Certified bond orders and spin densities of a C₁₀H₁₀ dication with one triangle in the Hubbard model

The neutral parent is C₁₀H₁₀, with the SMILES [CH2]C(=C)C1=C(C([CH2])=C)C1=C. Its 10 carbons, numbered in that order, have one π orbital each, and the 10 bonds are 1–2–3, 4–5–6–7, 9–10, 2–4, 4–9, 5–9 and 6–8. The Hamiltonian is H = −t Σ hᵢⱼ + U Σ nᵢ↑nᵢ↓, where hᵢⱼ = Σσ (c†ᵢσ cⱼσ + h.c.) hops along a bond. Here t = 1 and U = 2, so energies are in units of t.

Consider the lowest state of this finite lattice model with eight π electrons and total spin S = Sᶻ = 1, or the equal mixture if there are several. We bound its expectation values of 12 local operators X, such as h₁₂, Sᶻ₁₀, n₁₀↑n₁₀↓ and S₁·S₂. A bond's order is ⟨hᵢⱼ⟩/2.

Bounds are rounded outwards (lower ones down, upper ones up, after a tiny safety margin that can shift even round values). Ratios and percentages come from the printed numbers.

The Hückel levels are −2.521, −1.618, −1.284, −0.272, 0 (twice), 0.618, 1.231, 1.846 and 2, so eight free electrons close a shell below a gap of 0.272. A Lanczos vector of spin 1 over 30,240 determinants shows that the lowest triplet has ⟨H⟩ ≤ −8.7820, against −8.3618 for the best determinant found, a correlation energy of 0.4202. So that triplet's ⟨X⟩ lies between the least and greatest values over all moments that obey its ceiling on ⟨H⟩, make ⟨A†B⟩ a positive semidefinite matrix, and have ⟨A†Z⟩ = 0 for Z = Σnᵢ − 8 and the total Sᶻ − 1 and S⁺. They are also invariant under the eight permutations of the atoms that preserve H. A and B run over 1, cᵢσ, nᵢ, nᵢ↑nᵢ↓, cᵢ↑cᵢ↓ and the spins Sᵢ and the families below, together with adjoints, spin-rotated images and i ↔ j.

level | added | moments | ⟨H⟩ ≥ | room under the ceiling | room/correlation energy | seconds for all X
1 | nᵢ↓cᵢ↑ on the 10 atoms | 318 | −9.1554 | 0.3734 | 89% | 4.0
2 | Sᶻᵢcⱼ↑ + S⁻ᵢcⱼ↓ on the 10 bonds | 643 | −8.9912 | 0.2092 | 50% | 12
3 | Sᶻᵢcₖ↑ + S⁻ᵢcₖ↓ on the 12 pairs i, k two bonds apart; c†ᵢσ cⱼσ′ and cᵢσ cⱼσ′ on the 10 bonds | 1642 | −8.8995 | 0.1175 | 28% | 93
4 | stationarity conditions, ⟨[H, A†B]⟩ = 0, true of any eigenstate, for A and B of the form cᵢ↑ or nᵢ↓cᵢ↑ | 1704 | −8.8934 | 0.1114 | 27% | 120

Each end of each interval on ⟨X⟩ has its own verified certificate.

X | level 1 | level 2 | level 3 | level 4 | symmetry-averaged trial state
h₁₂ | [0.89, 1.36] | [0.99, 1.34] | [1.048, 1.308] | [1.101, 1.254] | 1.217
h₂₄ | [0.21, 1.21] | [0.37, 1.11] | [0.473, 1.021] | [0.611, 0.884] | 0.731
h₄₅ | [0.53, 1.62] | [0.68, 1.50] | [0.824, 1.414] | [0.963, 1.256] | 1.151
h₄₉ | [0.49, 1.33] | [0.68, 1.28] | [0.781, 1.228] | [0.899, 1.119] | 1.047
h₉,₁₀ | [0.21, 1.69] | [0.39, 1.54] | [0.555, 1.413] | [0.775, 1.226] | 0.996
h₁₂ − h₂₄ | [−0.24, 1.07] | [−0.07, 0.93] | [0.066, 0.803] | [0.233, 0.626] | 0.486
Sᶻ₂ | [−0.20, 0.22] | [−0.17, 0.15] | [−0.124, 0.100] | [−0.064, 0.032] | −0.034
Sᶻ₁₀ | [−0.29, 0.50] | [−0.11, 0.48] | [0.021, 0.459] | [0.063, 0.400] | 0.362
n₂↑n₂↓ | [0.00, 0.30] | [0.05, 0.26] | [0.075, 0.232] | [0.123, 0.173] | 0.159
n₁₀↑n₁₀↓ | [−0.01, 0.27] | [−0.01, 0.21] | [0.000, 0.158] | [0.017, 0.101] | 0.045
S₁·S₂ | [−0.54, 0.53] | [−0.311, −0.114] | [−0.268, −0.140] | [−0.247, −0.164] | −0.219
S₂·S₄ | [−0.55, 0.55] | [−0.22, 0.05] | [−0.172, 0.015] | [−0.152, 0.006] | −0.066

Level 3 proves that bond 1–2 has a higher order than 2–4. No level proves that the spin density on atom 2 is negative, as in the trial state. Subtracting level 4's intervals of h₁₂ and h₂₄ would give [0.217, 0.643], 1.08 times as wide as bounding the difference itself. Stationarity narrows the intervals by 16% for S₂·S₄ up to 68% for n₂↑n₂↓.

A worse trial state raises the ceiling. At level 3 the interval for h₂₄ then grows like this:

ceiling raised by | room | interval | width/√room
0 | 0.1175 | [0.473, 1.021] | 1.6
0.1 | 0.2175 | [0.371, 1.116] | 1.6
0.4 | 0.5175 | [0.157, 1.302] | 1.6
2 | 2.1175 | [−0.507, 1.752] | 1.6

From the first row to the third, the width goes as the room to the power 0.50, near the ½ expected if the least energy at fixed ⟨X⟩ is quadratic in ⟨X⟩.